What an optimal T2′ certificate looks like

Example 1: the molecule CaH₅NSi (SMILES [NH2][Ca][SiH3]), in 6-31G

The molecule CaH₅NSi (SMILES [NH2][Ca][SiH3]). Its nuclei are fixed at these points, in Å:
N −0.077 0.71 −2.261
Ca 0.021 −0.588 −0.654
Si −0.013 0.225 1.918
H4 −0.168 0.571 −3.263
H5 0.49 1.556 −2.17
H6 1.04 1.266 2.118
H7 −1.267 0.928 2.299
H8 0.208 −0.677 3.069
We keep 16 electrons in 34 localized RHF/6-31G orbitals, and freeze 30 core electrons. Filled in Hartree–Fock: 1 = p(N), 2 = σ(N–Ca), 3 = σ(N–H4), 4 = σ(N–H5), 5 = σ(Ca–Si), 6 = σ(Si–H6), 7 = σ(Si–H7), 8 = σ(Si–H8). Empty: 9 = σ*(N–H4), 10 = σ*(N–H5), 11 = sp(Ca), 12 = p(Ca), 13 = sp′(Ca), 14 = σ*(Ca–Si), 15 = σ*(Si–H6), 16 = σ*(Si–H7), 17 = σ*(Si–H8). Outer (empty, and beyond the valence shells): 18–21 = s, px, py, pz on N; 22–25 = s, px, py, pz on Ca; 26–29 = s, px, py, pz on Si; 30 = s on H4; 31 = s on H5; 32 = s on H6; 33 = s on H7; 34 = s on H8.

H is the Hamiltonian in these orbitals, defined by its integrals rounded to doubles, and E₀ is its lowest singlet energy, in this finite basis and not the continuum. Energies are in millihartree, measured from the Hartree–Fock energy, rounded to −1022.86661 hartree. Hartree–Fock means the solution that our iterations reach, which need not be the lowest. Bounds are proved, rounding errors included, and other numbers are only computed. The bounds are rounded outwards, and the windows between them come from the printed numbers. A solve can stop short of its optimum, usually by under 0.1 millihartree, so two solves of the same program can differ slightly.

A lower bound L comes from a semidefinite program that writes H − L as a sum of squares, plus terms that vanish at this electron number and spin. The P, Q and G conditions supply the squares O†O in which O is a sum of terms a_p a_q (P), of terms a†_p a†_q (Q), or of terms a†_p a_q and a constant (G). The T2′ condition supplies (C + u)†(C + u) + (C + v)(C + v)†, whose three-body parts cancel. Here C is a sum of cubic terms a†_p a_q a_r, and u and v are sums of single annihilators. We use the doublet part of T2′, in which C has spin ½ and is a sum of terms E_pq a_r, where E_pq = a†_p↑ a_q↑ + a†_p↓ a_q↓. The dual program minimizes the energy over one- and two-electron density matrices that give the vanishing terms a zero mean and no allowed square a negative one. No real state need have these relaxed density matrices. A square's mean is a quadratic form in its coefficients, so each condition says that this form's matrix has no negative eigenvalue. To write it, we normal-order the terms with respect to Hartree–Fock, and count distinct products of spin-orbital operators as orthonormal.

An upper bound comes from a trial state, for which we try two or more choices of orbitals and starting point, suggested by a rough solve with T2′, and keep the most promising. Apart from the bound, we compute the state's second-order perturbation correction, from a random sample of its terms if there are too many to sum. After the rough solve, each solve starts near the trial state's density matrices or from an earlier solution, so a relaxed value that hardly affects the lower bound can stay too close to the trial state's.

A selected-CI trial state of about 500,000 determinants in localized orbitals gives E₀ ≤ −211.1, and second-order perturbation theory would lower its energy by 3.9. P, Q and G give E₀ ≥ −266.7, so the window between the bounds is 55.6 wide. Adding T2′ gives E₀ ≥ −216.6, a window of 5.5.

Where the energy is. The pair energy of two occupied orbitals is the mean of the terms of H that move an electron from each into the empty orbitals.
pair (a selection) | in the trial state | relaxed, with P, Q and G | relaxed, with T2′ too
1,1: p(N), p(N) | −11.3 | −14.1 | −11.7
1,2: p(N), σ(N–Ca) | −14.0 | −16.4 | −14.7
1,3: p(N), σ(N–H4) | −12.1 | −14.3 | −12.6
1,4: p(N), σ(N–H5) | −12.2 | −14.5 | −12.7
2,2: σ(N–Ca), σ(N–Ca) | −10.5 | −15.3 | −10.9
3,3: σ(N–H4), σ(N–H4) | −18.5 | −23.0 | −18.8
5,5: σ(Ca–Si), σ(Ca–Si) | −9.8 | −14.3 | −10.3
6,6: σ(Si–H6), σ(Si–H6) | −16.9 | −20.3 | −17.2
7,7: σ(Si–H7), σ(Si–H7) | −16.9 | −20.4 | −17.2
8,8: σ(Si–H8), σ(Si–H8) | −16.7 | −20.2 | −17.0

Where the slack is. The certificate isn't unique, since a conserved quantity such as N̂ times an annihilator can be moved between C and u and v. We move all of those out of C, which makes its coefficients traceless. A block's weight is the sum of its squared coefficients, its rank counts its orthogonal squares that weigh over 1 millihartree, and its slack is the mean of its squares in the trial state. The slacks add up to the window, apart from rounding. A spin multiplet of squares counts once in the rank, and in full in the weight. With T2′, the ranks can depend on how many squares our solver starts with, and need not be what the optimum requires. With P, Q and G alone:
block | rank | weight | slack
singlet P | 322 | 20000 | 6.46
triplet P | 264 | 32000 | 6.22
singlet Q | 18 | 1600 | 4.04
triplet Q | 1 | 1.2 | 0.00
singlet G | 191 | 26000 | 28.79
triplet G | 121 | 15000 | 9.98
With T2′:
block | rank | weight | slack
singlet P | 143 | 8800 | 0.12
triplet P | 127 | 9500 | 0.02
singlet Q | 3 | 210 | 0.05
triplet Q | 0 | under 1 | 0.00
singlet G | 20 | 1400 | 0.52
triplet G | 32 | 1200 | 0.01
T2′ | 38 | 36000 | 4.63

Dressed annihilators. The Hartree–Fock state is annihilated by a_s if s is empty and by a†_s if s is filled. So call a_s the leading term of s, in u if s is empty and in v if it is filled. Let Z be the Gram matrix of the T2′ squares' coefficients, shared equally between the two spins, and let W be its block on the leading terms. Column s of Z W⁻¹ defines a square τ_s with the coefficient 1 on the leading term of s and 0 on the other leading terms. Here W is nearly singular, so in forming the τ_s we don't count the leading term of 11. With no repulsion, W could be f − μ on the empty orbitals and μ − f on the filled ones, for the Fock matrix f and a Fermi level μ. The table compares them, for the valence orbitals and one outer orbital of each type. It then gives, in thousandths, the trial state's mean of the leading term's square alone (n_s or 1 − n_s, for one spin), its mean of τ_s, and the mean of τ_s at the relaxed density matrices of P, Q and G, where a negative value is a violation. We start the solver with each W_ss near |f_ss − μ|. We stop it once the bound has settled, so a W_ss that hardly affects the bound can still be well off its optimal value.
orbital (a selection) | f_ss | W_ss | leading term alone | τ_s | τ_s, relaxed
1 p(N) | −328 | 70 | 17.2 | 1.34 | 6.1
2 σ(N–Ca) | −543 | 257 | 12.5 | 0.58 | −5.1
3 σ(N–H4) | −718 | 445 | 14.1 | 0.32 | −5.1
4 σ(N–H5) | −718 | 445 | 14.3 | 0.33 | −5.4
5 σ(Ca–Si) | −369 | 162 | 18.5 | 1.05 | −13.4
6 σ(Si–H6) | −484 | 266 | 16.6 | 0.50 | −8.6
7 σ(Si–H7) | −485 | 267 | 16.5 | 0.50 | −8.7
8 σ(Si–H8) | −484 | 268 | 16.2 | 0.50 | −8.3
9 σ*(N–H4) | 704 | 528 | 12.5 | 0.21 | −3.4
10 σ*(N–H5) | 698 | 517 | 12.5 | 0.22 | −3.5
11 sp(Ca) | 60 | 45 | 4.2 | – | –
12 p(Ca) | 93 | 68 | 7.9 | 1.02 | −4.2
13 sp′(Ca) | 210 | 147 | 4.3 | 0.58 | −1.3
14 σ*(Ca–Si) | 174 | 116 | 9.1 | 0.71 | −3.6
15 σ*(Si–H6) | 447 | 337 | 14.8 | 0.31 | −5.5
16 σ*(Si–H7) | 454 | 343 | 14.6 | 0.32 | −5.6
17 σ*(Si–H8) | 469 | 358 | 14.3 | 0.32 | −5.7
18 outer s(N) | 1449 | 1256 | 2.3 | 0.09 | −0.3
19 outer px(N) | 1056 | 868 | 6.7 | 0.14 | −1.2
22 outer s(Ca) | 148 | 131 | 0.8 | 0.24 | −0.7
23 outer px(Ca) | 178 | 166 | 0.2 | 0.15 | 0.1
26 outer s(Si) | 500 | 409 | 0.8 | 0.11 | −0.1
27 outer px(Si) | 390 | 314 | 2.1 | 0.16 | −0.4
30 outer s(H4) | 945 | 784 | 1.2 | 0.07 | −0.1

Off the diagonal:
orbitals (a selection) | f_st | W_st
3,4 (occupied) | −170 | 149
2,4 (occupied) | −170 | 147
2,3 (occupied) | −164 | 143
5,6 (occupied) | −85 | 72
9,30 (empty) | 410 | 353
10,31 (empty) | 401 | 345
17,34 (empty) | 345 | 287
16,33 (empty) | 341 | 284

Double excitations. If the state has the amplitude t on the excitation i↑ j↓ → a↑ b↓, then to first order τ_a needs the term −t E_bj a_i and τ_i the term t E_jb a_a, in order to vanish on it. First-order perturbation theory with the diagonal of f gives t = −(ai|bj)/Δ, where Δ = f_aa + f_bb − f_ii − f_jj. The trial state's counterpart is ⟨a†_a↑ a†_b↓ a_j↓ a_i↑⟩.
i,j → a,b (a selection) | (ai|bj) | Δ | first-order t | trial state | coefficient in τ_a | in τ_i
1,1 → 12,12: p(N), p(N) → p(Ca), p(Ca) | 25 | 842 | −0.030 | −0.033 | 0.042 | −0.038
1,1 → 12,19: p(N), p(N) → p(Ca), outer px(N) | 39 | 1805 | −0.022 | −0.023 | 0.021 | −0.023
1,1 → 19,19: p(N), p(N) → outer px(N), outer px(N) | 97 | 2768 | −0.035 | −0.037 | 0.040 | −0.023
2,2 → 10,10: σ(N–Ca), σ(N–Ca) → σ*(N–H5), σ*(N–H5) | 36 | 2482 | −0.015 | −0.018 | 0.021 | −0.024
2,2 → 13,13: σ(N–Ca), σ(N–Ca) → sp′(Ca), sp′(Ca) | 30 | 1506 | −0.020 | −0.019 | 0.015 | −0.016
2,4 → 10,10: σ(N–Ca), σ(N–H5) → σ*(N–H5), σ*(N–H5) | −21 | 2657 | 0.008 | 0.018 | −0.021 | 0.019
3,1 → 9,12: σ(N–H4), p(N) → σ*(N–H4), p(Ca) | −31 | 1843 | 0.017 | 0.018 | −0.015 | 0.017
3,1 → 9,19: σ(N–H4), p(N) → σ*(N–H4), outer px(N) | −69 | 2806 | 0.025 | 0.024 | −0.023 | 0.024
3,3 → 9,9: σ(N–H4), σ(N–H4) → σ*(N–H4), σ*(N–H4) | 173 | 2844 | −0.061 | −0.081 | 0.070 | −0.076
3,3 → 30,30: σ(N–H4), σ(N–H4) → outer s(H4), outer s(H4) | 71 | 3326 | −0.021 | −0.023 | 0.026 | −0.018
3,4 → 9,10: σ(N–H4), σ(N–H5) → σ*(N–H4), σ*(N–H5) | 58 | 2838 | −0.020 | −0.021 | 0.018 | −0.019
4,1 → 10,19: σ(N–H5), p(N) → σ*(N–H5), outer px(N) | −65 | 2800 | 0.023 | 0.022 | −0.021 | 0.022
4,4 → 10,10: σ(N–H5), σ(N–H5) → σ*(N–H5), σ*(N–H5) | 172 | 2832 | −0.061 | −0.081 | 0.071 | −0.077
4,4 → 31,31: σ(N–H5), σ(N–H5) → outer s(H5), outer s(H5) | 69 | 3328 | −0.021 | −0.022 | 0.026 | −0.017
5,5 → 11,14: σ(Ca–Si), σ(Ca–Si) → sp(Ca), σ*(Ca–Si) | 7 | 972 | −0.007 | −0.019 | – | −0.017
5,5 → 14,14: σ(Ca–Si), σ(Ca–Si) → σ*(Ca–Si), σ*(Ca–Si) | 45 | 1086 | −0.041 | −0.062 | 0.052 | −0.050
5,5 → 15,15: σ(Ca–Si), σ(Ca–Si) → σ*(Si–H6), σ*(Si–H6) | 27 | 1632 | −0.017 | −0.024 | 0.026 | −0.030
5,5 → 16,16: σ(Ca–Si), σ(Ca–Si) → σ*(Si–H7), σ*(Si–H7) | 27 | 1646 | −0.016 | −0.024 | 0.026 | −0.030
6,6 → 15,15: σ(Si–H6), σ(Si–H6) → σ*(Si–H6), σ*(Si–H6) | 125 | 1862 | −0.067 | −0.099 | 0.091 | −0.088
6,6 → 32,32: σ(Si–H6), σ(Si–H6) → outer s(H6), outer s(H6) | 75 | 3180 | −0.024 | −0.024 | 0.025 | −0.012
7,7 → 16,16: σ(Si–H7), σ(Si–H7) → σ*(Si–H7), σ*(Si–H7) | 125 | 1878 | −0.067 | −0.099 | 0.091 | −0.088
7,7 → 33,33: σ(Si–H7), σ(Si–H7) → outer s(H7), outer s(H7) | 74 | 3180 | −0.023 | −0.024 | 0.025 | −0.012
8,8 → 17,17: σ(Si–H8), σ(Si–H8) → σ*(Si–H8), σ*(Si–H8) | 126 | 1906 | −0.066 | −0.098 | 0.091 | −0.086
8,8 → 34,34: σ(Si–H8), σ(Si–H8) → outer s(H8), outer s(H8) | 75 | 3176 | −0.024 | −0.025 | 0.026 | −0.012

Other terms. These are the largest coefficients of E_pq a_r in some of the τ_s. Before each we give the integral (sr|pq), to which its product with a†_s contributes.

τ_6, led by σ(Si–H6):
p,q,r | (sr|pq) | coefficient
32,32,6: outer s(H6), outer s(H6), σ(Si–H6) | 479 | −0.31
32,32,15: outer s(H6), outer s(H6), σ*(Si–H6) | −149 | 0.18
15,15,6: σ*(Si–H6), σ*(Si–H6), σ(Si–H6) | 485 | −0.16
15,32,6: σ*(Si–H6), outer s(H6), σ(Si–H6) | 118 | −0.14
6,6,6: σ(Si–H6), σ(Si–H6), σ(Si–H6) | 545 | −0.14
32,6,32: outer s(H6), σ(Si–H6), outer s(H6) | 75 | −0.14
32,15,32: outer s(H6), σ*(Si–H6), outer s(H6) | −75 | 0.12
6,6,15: σ(Si–H6), σ(Si–H6), σ*(Si–H6) | −95 | 0.10

τ_7, led by σ(Si–H7):
p,q,r | (sr|pq) | coefficient
33,33,7: outer s(H7), outer s(H7), σ(Si–H7) | 479 | −0.31
33,33,16: outer s(H7), outer s(H7), σ*(Si–H7) | −149 | 0.19
16,16,7: σ*(Si–H7), σ*(Si–H7), σ(Si–H7) | 489 | −0.17
7,7,7: σ(Si–H7), σ(Si–H7), σ(Si–H7) | 547 | −0.15
16,33,7: σ*(Si–H7), outer s(H7), σ(Si–H7) | 118 | −0.15
33,7,33: outer s(H7), σ(Si–H7), outer s(H7) | 74 | −0.14
33,16,33: outer s(H7), σ*(Si–H7), outer s(H7) | −75 | 0.12
7,7,16: σ(Si–H7), σ(Si–H7), σ*(Si–H7) | −95 | 0.10

τ_8, led by σ(Si–H8):
p,q,r | (sr|pq) | coefficient
34,34,8: outer s(H8), outer s(H8), σ(Si–H8) | 481 | −0.31
34,34,17: outer s(H8), outer s(H8), σ*(Si–H8) | −149 | 0.18
17,17,8: σ*(Si–H8), σ*(Si–H8), σ(Si–H8) | 493 | −0.17
8,8,8: σ(Si–H8), σ(Si–H8), σ(Si–H8) | 551 | −0.15
17,34,8: σ*(Si–H8), outer s(H8), σ(Si–H8) | 119 | −0.15
34,8,34: outer s(H8), σ(Si–H8), outer s(H8) | 75 | −0.13
34,17,34: outer s(H8), σ*(Si–H8), outer s(H8) | −75 | 0.11
8,8,17: σ(Si–H8), σ(Si–H8), σ*(Si–H8) | −96 | 0.11

τ_16, led by σ*(Si–H7):
p,q,r | (sr|pq) | coefficient
7,7,16: σ(Si–H7), σ(Si–H7), σ*(Si–H7) | 489 | 0.10
16,7,7: σ*(Si–H7), σ(Si–H7), σ(Si–H7) | 125 | 0.09
7,7,7: σ(Si–H7), σ(Si–H7), σ(Si–H7) | −95 | −0.08
33,33,16: outer s(H7), outer s(H7), σ*(Si–H7) | 442 | 0.07
7,7,5: σ(Si–H7), σ(Si–H7), σ(Ca–Si) | 38 | 0.07
16,16,16: σ*(Si–H7), σ*(Si–H7), σ*(Si–H7) | 476 | 0.06
33,33,7: outer s(H7), outer s(H7), σ(Si–H7) | −149 | −0.06
33,33,5: outer s(H7), outer s(H7), σ(Ca–Si) | 29 | 0.06

How the squares rebuild H. The term a†_s↑ a†_p↓ a_q↓ a_r↑ has the coefficient (sr|pq) in H. The T2′ squares supply it through products of a cubic term with a single operator from u or v, which can carry any of the four indices, and through products of two cubic terms. Up to rounding, the parts in each row add up to the integral.
integral (a selection) | value | single s | single r | single p | single q | two cubic terms | P | Q and G
(1,2|1,2) | 64 | 4 | 15 | 4 | 15 | 4 | 0 | 23
(1,3|1,3) | 41 | 3 | 7 | 3 | 7 | −2 | 0 | 23
(1,3|1,9) | 24 | 2 | 0 | 3 | 17 | 2 | 0 | 0
(1,3|18,19) | 33 | 3 | 13 | 13 | 1 | 3 | 0 | 0
(1,4|1,10) | 24 | 2 | 0 | 3 | 17 | 2 | 0 | 0
(1,4|18,19) | 26 | 0 | 13 | 12 | −1 | 2 | 0 | 0
(3,9|3,9) | 173 | 31 | 41 | 31 | 41 | 3 | 9 | 17
(3,9|21,9) | 77 | 7 | 10 | 14 | 19 | 11 | 1 | 14
(4,10|4,10) | 172 | 31 | 41 | 31 | 41 | 3 | 8 | 17
(7,33|16,33) | −75 | −10 | −34 | −1 | −27 | 3 | −5 | 0
(15,32|15,32) | 91 | 2 | 25 | 2 | 25 | 3 | 35 | 0
(17,34|17,34) | 92 | 1 | 24 | 1 | 24 | 2 | 38 | 0

Example 2: triazene with its N1–N2 bond stretched to 2.70 Å, in 6-31G

The definitions and methods carry over from above, with every symbol now referring to this example.

Triazene (H₃N₃, SMILES NN=N, with its heavy atoms numbered from the left), with its N1–N2 bond stretched from 1.32 to 2.70 Å. Its nuclei are fixed at these points, in Å:
N1 0.568 −1.789 0
N2 −0.752 0.566 0
N3 −0.171 1.635 0
H4 1.589 −1.839 0
H5 0.026 −2.635 0
H6 0.871 1.587 0
We keep 18 electrons in 30 delocalized RHF/6-31G orbitals, and freeze 6 core electrons. They are named by their main parts. Filled in Hartree–Fock: 1 = σ(N2–N3), 2 = σ(N1–N2) + σ(N1–H4) + σ(N1–H5), 3 = sp(N2) − sp(N3) − σ(N3–H6), 4 = sp(N2) − σ(N2–N3) − sp(N3) + σ(N3–H6), 5 = sp(N2) − σ(N2–N3) + sp(N3), 6 = πz(N2–N3), 7 = σ(N1–H4) − σ(N1–H5), 8 = pz(N1), 9 = σ(N1–N2) − σ(N1–H4) − σ(N1–H5) + sp(N3). Empty: 10 = σ*(N1–N2–N3), 11 = πz*(N2–N3), 12 = σ*(N3–H6), 13 = σ*(N1–H4) + σ*(N1–H5), 14 = σ*(N2–N3), 15 = σ*(N1–H4) − σ*(N1–H5). Outer (empty, and beyond the valence shells): 16–19 = s, px, py, pz on N1; 20–23 = s, px, py, pz on N2; 24–27 = s, px, py, pz on N3; 28 = s on H4; 29 = s on H5; 30 = s on H6.

Energies are in millihartree, measured from the Hartree–Fock energy, rounded to −164.71016 hartree.

A selected-CI trial state of about 500,000 determinants in natural orbitals gives E₀ ≤ −485.4, and second-order perturbation theory would lower its energy by 13.8. P, Q and G give E₀ ≥ −612.5, so the window between the bounds is 127.1 wide. Adding T2′ gives E₀ ≥ −505.0, a window of 19.6.

Where the energy is.
pair (a selection) | in the trial state | relaxed, with P, Q and G | relaxed, with T2′ too
1,6 | −14.4 | −20.1 | −15.4
2,7 | −13.3 | −19.5 | −14.8
3,3 | −9.8 | −16.0 | −10.7
3,4 | −9.6 | −14.7 | −10.8
3,5 | −8.1 | −13.2 | −9.2
3,6 | −11.4 | −16.9 | −12.4
4,4 | −8.7 | −15.1 | −9.9
4,5 | −10.9 | −16.3 | −12.4
4,6 | −17.9 | −23.7 | −19.3
5,6 | −22.9 | −31.1 | −24.9
6,6 | −31.5 | −33.1 | −32.0
7,9 | −10.1 | −14.8 | −11.8

Where the slack is. With P, Q and G alone:
block | rank | weight | slack
singlet P | 212 | 15000 | 13.75
triplet P | 155 | 27000 | 9.75
singlet Q | 29 | 2700 | 12.60
triplet Q | 8 | 740 | 2.84
singlet G | 182 | 34000 | 65.54
triplet G | 112 | 15000 | 22.53
With T2′:
block | rank | weight | slack
singlet P | 74 | 6000 | 0.39
triplet P | 44 | 3200 | 0.06
singlet Q | 5 | 740 | 0.70
triplet Q | 0 | under 1 | 0.00
singlet G | 33 | 4400 | 2.82
triplet G | 13 | 620 | 0.03
T2′ | 37 | 43000 | 15.50

Dressed annihilators. Here W is nearly singular, so in forming the τ_s we don't count the leading terms of 8 and 10.
orbital (a selection) | f_ss | W_ss | leading term alone | τ_s | τ_s, relaxed
1 | −1483 | 940 | 7.8 | 0.49 | −7.4
2 | −1019 | 543 | 8.9 | 0.64 | −8.7
3 | −964 | 502 | 13.4 | 0.91 | −13.9
4 | −707 | 246 | 17.7 | 1.68 | −16.5
5 | −640 | 197 | 19.3 | 1.84 | −15.8
6 | −611 | 221 | 46.9 | 1.65 | −19.6
7 | −590 | 230 | 14.6 | 1.17 | −9.3
8 | −329 | 4 | 504.2 | – | –
9 | −309 | 30 | 143.4 | 8.94 | −22.0
10 | −12 | 13 | 625.7 | – | –
11 | 97 | 45 | 47.0 | 4.80 | −5.9
12 | 443 | 369 | 14.7 | 0.98 | −7.7
13 | 573 | 366 | 13.1 | 0.92 | −5.2
14 | 733 | 615 | 13.9 | 0.70 | −9.5
15 | 755 | 524 | 11.4 | 0.57 | −4.2
16 | 1369 | 1039 | 3.1 | 0.22 | −0.7
17 | 1104 | 853 | 2.7 | 0.22 | −0.9
28 | 894 | 616 | 1.0 | 0.25 | −0.2

Off the diagonal:
orbitals (a selection) | f_st | W_st
12,30 (empty) | 353 | 286
15,29 (empty) | −310 | −258
13,28 (empty) | 284 | 239
15,28 (empty) | 273 | 222

Double excitations.
i,j → a,b (a selection) | (ai|bj) | Δ | first-order t | trial state | coefficient in τ_a | in τ_i
1,1 → 14,14 | 108 | 4432 | −0.024 | −0.027 | 0.025 | −0.028
2,2 → 13,13 | 94 | 3184 | −0.030 | −0.032 | 0.017 | −0.035
2,7 → 13,15 | 77 | 2937 | −0.026 | −0.030 | 0.018 | −0.027
2,9 → 13,13 | −43 | 2474 | 0.017 | 0.022 | −0.014 | 0.021
3,3 → 11,11 | 54 | 2122 | −0.025 | −0.029 | 0.036 | −0.041
3,3 → 12,12 | 97 | 2814 | −0.034 | −0.042 | 0.037 | −0.039
3,4 → 11,11 | 28 | 1865 | −0.015 | −0.022 | 0.026 | −0.031
3,4 → 12,12 | −48 | 2557 | 0.019 | 0.023 | −0.021 | 0.021
4,4 → 11,11 | 39 | 1608 | −0.024 | −0.030 | 0.035 | −0.049
4,4 → 12,12 | 42 | 2300 | −0.018 | −0.023 | 0.023 | −0.022
4,4 → 14,14 | 70 | 2880 | −0.024 | −0.025 | 0.031 | −0.027
5,5 → 14,14 | 53 | 2746 | −0.019 | −0.020 | 0.025 | −0.023
5,5 → 26,26 | 54 | 2914 | −0.019 | −0.020 | 0.022 | −0.012
5,6 → 10,11 | 81 | 1336 | −0.061 | −0.032 | – | −0.066
6,1 → 11,14 | 96 | 2924 | −0.033 | −0.030 | 0.039 | −0.034
6,3 → 11,12 | 43 | 2115 | −0.020 | −0.020 | 0.022 | −0.021
6,4 → 11,14 | −71 | 2148 | 0.033 | 0.026 | −0.036 | 0.029
6,5 → 11,14 | −58 | 2081 | 0.028 | 0.021 | −0.031 | 0.025
6,6 → 11,11 | 183 | 1416 | −0.129 | −0.155 | 0.187 | −0.167
7,2 → 13,15 | 38 | 2937 | −0.013 | −0.021 | 0.013 | −0.021
7,7 → 13,13 | 72 | 2326 | −0.031 | −0.040 | 0.033 | −0.042
7,7 → 15,15 | 131 | 2690 | −0.049 | −0.059 | 0.048 | −0.054
7,9 → 15,13 | −43 | 2227 | 0.019 | 0.021 | −0.019 | 0.023
9,9 → 18,18 | 51 | 2822 | −0.018 | −0.020 | 0.021 | −0.016

Other terms.

τ_9:
p,q,r | (sr|pq) | coefficient
8,8,10 | 177 | −0.73
19,19,10 | 155 | −0.71
16,16,10 | 139 | −0.71
2,2,10 | 180 | −0.69
7,7,10 | 160 | −0.67
17,17,10 | 126 | −0.66
29,29,10 | 86 | −0.65
28,28,10 | 85 | −0.65

τ_12:
p,q,r | (sr|pq) | coefficient
30,30,10 | −69 | −0.09
25,12,12 | −62 | −0.08
7,7,9 | 8 | 0.07
15,15,9 | 7 | 0.07
28,28,9 | 9 | 0.07
13,13,9 | 5 | 0.07
30,30,12 | 487 | 0.07
5,5,9 | −39 | −0.06

τ_14:
p,q,r | (sr|pq) | coefficient
4,5,4 | −52 | −0.05
5,4,4 | −52 | −0.05
22,22,4 | −49 | −0.05
1,4,4 | −45 | −0.05
25,25,4 | 60 | 0.05
24,24,4 | 56 | 0.04
3,4,4 | −42 | −0.04
27,27,4 | 67 | 0.04

How the squares rebuild H.
integral (a selection) | value | single s | single r | single p | single q | two cubic terms | P | Q and G
(1,3|6,11) | 98 | 29 | 2 | 21 | 6 | 20 | 0 | 20
(2,7|2,7) | 143 | 29 | 14 | 29 | 14 | 21 | 1 | 36
(2,7|13,15) | 101 | 35 | 12 | 8 | 13 | 31 | 1 | 1
(2,8|2,8) | 104 | 49 | 0 | 49 | 0 | −7 | 1 | 11
(2,8|16,19) | 74 | 45 | 1 | 1 | 10 | 12 | 5 | 0
(3,4|6,11) | 81 | 12 | 2 | 20 | 5 | 26 | 0 | 17
(6,11|6,11) | 183 | 39 | 11 | 39 | 11 | 37 | 1 | 44
(6,11|23,11) | −73 | −10 | 1 | −28 | 8 | −16 | 1 | −29
(6,11|27,11) | −74 | −12 | 0 | −23 | 4 | −20 | 1 | −22
(9,10|9,10) | 160 | 21 | 7 | 21 | 7 | 75 | 1 | 29
(12,30|12,30) | 85 | 0 | −10 | 0 | −10 | −4 | 108 | 2
(13,15|13,15) | 105 | 3 | −5 | 3 | −5 | 44 | 62 | 2